TM gap above band 1 of a hexagonal photonic crystal of round rods, with plane group p3

Light in the plane of an infinite crystal obeys −∇²E = (2πν)² εE, for the field perpendicular to the plane, where ν is 1 over the vacuum wavelength. The cell is spanned by two unit vectors 120° apart. With centres in fractional coordinates, ε = 16 in a disc of radius 0.08 centred at (1/3, 2/3); ε = 16 in discs of radius 0.04 centred at (1/2, 0.4), (0.6, 0.1) and (0.9, 1/2); and ε = 1 elsewhere. Bound max ν₁(k) and min ν₂(k) over the Brillouin zone.

Bounds, including that on |k|, are rounded outwards (lower ones down, upper ones up). So are the percentages that bound gap/midgap, which come from the printed bounds on ν.

Wave vectors are listed in the reciprocal basis, so exp(2πi G·r) is periodic for integers G = (h, j), and |G|² = (4/3)[h² + hj + j²]. The discs fill f = π×0.08²/(√3/2) ≈ 0.02322 and 3×π×0.04²/(√3/2) ≈ 0.01741 of the cell. So ε has mean 1.609 and Fourier coefficients 15 × Σ f F S, where F = 2J₁(x)/x at x = 2π|G| × radius, and S is the mean of exp(−2πi G·r) over the centres. These are the first few, with each entry calculated from unrounded values:

G | G² | x | F | S | coefficient
(1, 0) | 4/3 | 0.58, 0.29 | 0.958, 0.990 | −0.5 − 0.866i, −0.333 + 0.392i | −0.253 − 0.188i
(1, 1) | 4 | 1.01, 0.50 | 0.879, 0.969 | 1, −0.103 + 0.317i | 0.280 + 0.080i
(2, 0) | 16/3 | 1.16, 0.58 | 0.841, 0.958 | −0.5 + 0.866i, 0.539 | −0.011 + 0.254i
(1, 2) | 28/3 | 1.54, 0.77 | 0.733, 0.928 | −0.5 + 0.866i, 0.270 + 0.196i | −0.062 + 0.269i
(2, 1) | 28/3 | 1.54, 0.77 | 0.733, 0.928 | −0.5 − 0.866i, −0.476 − 0.830i | −0.243 − 0.422i
(3, 0) | 12 | 1.74, 0.87 | 0.666, 0.908 | 1, −0.333 + 0.634i | 0.153 + 0.150i
(2, 2) | 16 | 2.01, 1.01 | 0.573, 0.879 | 1, −0.064 + 0.438i | 0.185 + 0.101i

Write [g] for a function's matrix in the kept plane waves. Ritz's method, with [ε], gives upper bounds. By Cauchy–Schwarz, multiplication by a positive g is at least the operator that is [1/g]⁻¹ on those waves and 0 on the rest. Apply that to g = c − ε, with a constant c > 16. The omitted waves then decouple and see ε = c. So replacing [ε] by c − [1/g]⁻¹ gives lower bounds, so long as each omitted wave has |k + G|² ≥ cν².

For example, at k = (1/2, 0) keep the two waves with |k + G|² = 1/3, the next having 1. The better standing wave puts 0.0406 + 0.0210 of its square in the discs, so ν₁² ≤ (1/3)/(0.0616×16 + 0.9384×1), or ν₁ ≤ 0.417. For ν = 0.234, c ≈ 18.26, and the replacement's larger eigenvalue is c − 1/(0.0616×0.44248 + 0.9384×0.057937) ≈ 6.009, at most |k|²/ν² ≈ 6.088. So ν₁ ≥ 0.234 there.

Symmetry and time reversal leave 1/6 of the zone, a triangle with corners Γ = (0, 0), K′ = (2/3, −1/3) and K = (1/3, 1/3). There |k| ≤ 0.667, so c = (least omitted |G| − 0.667)²/0.64², rounded down, serves up to ν = 0.64. Where a coarse search puts the edges:

waves | next G² | c | ν₁ at K′ | ν₂ at M = (1/2, 0) | time
13 | 16/3 | 6.58 | ≤ 0.430, no lower bound | ≤ 0.497, no lower bound | 4 ms
43 | 52/3 | 29.8 | [0.377, 0.413] | [0.443, 0.491] | 8 ms
121 | 48 | 95.7 | [0.4048, 0.4089] | [0.4804, 0.4871] | 43 ms
349 | 388/3 | 279 | [0.40774, 0.40854] | [0.48499, 0.48589] | 0.6 s

With 349 waves, the symmetry points and corners have:

k | vacuum ν² | ν₁ | ν₂
Γ | 0, 4/3 (×6) | [0.000, 0.001] | [0.592, 0.595]
M = (1/2, 0) | 1/3 (×2) | [0.382, 0.383] | [0.484, 0.486]
K′ | 4/9 (×3) | [0.407, 0.409] | [0.518, 0.520]

The quadratic form is convex in k. So on a triangle, the top Ritz value in the centre's lowest state is greatest at a corner, and bounds ν₁ from above. Five triangles give ν₁ ≤ 0.4638:

corners | its ν there
Γ, (1/3, −1/6), (1/6, 1/6) | 0.0193, 0.2595, 0.2595
(1/6, 1/6), (1/3, −1/6), (1/3, 1/12) | 0.2564, 0.2566, 0.3341
(1/6, 1/6), (1/3, 1/12), (1/4, 1/4) | 0.2607, 0.3299, 0.3691
(1/4, 1/4), (1/3, 1/12), K | 0.3660, 0.3416, 0.4441
(1/3, −1/6), K′, K | 0.2848, 0.4615, 0.4638

For ν₂, take the lower-bound form, replace it by its tangent in k at the centre, and add a large penalty, of rank one, on its own lowest state there. The least eigenvalue is then at most ν₂², and concave in k, so it's least at a corner. Five triangles give ν₂ ≥ 0.4464:

corners | its ν there
Γ, (1/3, −1/6), (1/6, 1/6) | 0.5839, 0.5445, 0.5445
(1/6, 1/6), (1/3, −1/6), (1/3, 1/12) | 0.5497, 0.5435, 0.5170
(1/6, 1/6), (1/3, 1/12), K | 0.5422, 0.5179, 0.4725
(1/3, −1/6), (1/2, 0), K | 0.5112, 0.4609, 0.4485
(1/3, −1/6), K′, (1/2, 0) | 0.5268, 0.4798, 0.4464

Now bisect the worst cell repeatedly, each half keeping its parent's bound if that is better.

triangles | max ν₁ ≤ | min ν₂ ≥ | gap/midgap ≥ | time
1 + 1 | 0.4911 | 0.4005 | not proved | 0.2 s
5 + 5 | 0.4638 | 0.4464 | not proved | 1.5 s
20 + 20 | 0.4132 | 0.4772 | 14.3% | 5.8 s
80 + 80 | 0.4086 | 0.4849 | 17.0% | 24 s

So 0.4086 < ν < 0.4849 has no TM mode. Conversely ν₁ ≥ 0.40774 at K′ and ν₂ ≤ 0.48589 at M = (1/2, 0), which encloses both edges and limits the ratio to 17.5%. Before rounding, the cutoff's uncertainty in those two levels makes up nearly all of the enclosures' combined width. The Ritz states of ν₁ at K and ν₂ at M = (1/2, 0) hold 74% and 38% of their electric energy where ε = 16.

TE modes fill this gap: band 1 runs from 0 at Γ to above 0.616 at K′.

With 151 waves and other sizes:

radius | max ν₁ | min ν₂
0.065, 0.025 | [0.456, 0.463] | [0.533, 0.541]
0.075, 0.035 | [0.420, 0.426] | [0.498, 0.507]
0.085, 0.045 | [0.388, 0.394] | [0.459, 0.467]
0.095, 0.055 | [0.361, 0.366] | [0.422, 0.429]

Raising ε anywhere lowers every frequency, so 0.426 < ν < 0.459 stays free of TM modes even if each radius errs independently by up to 0.005.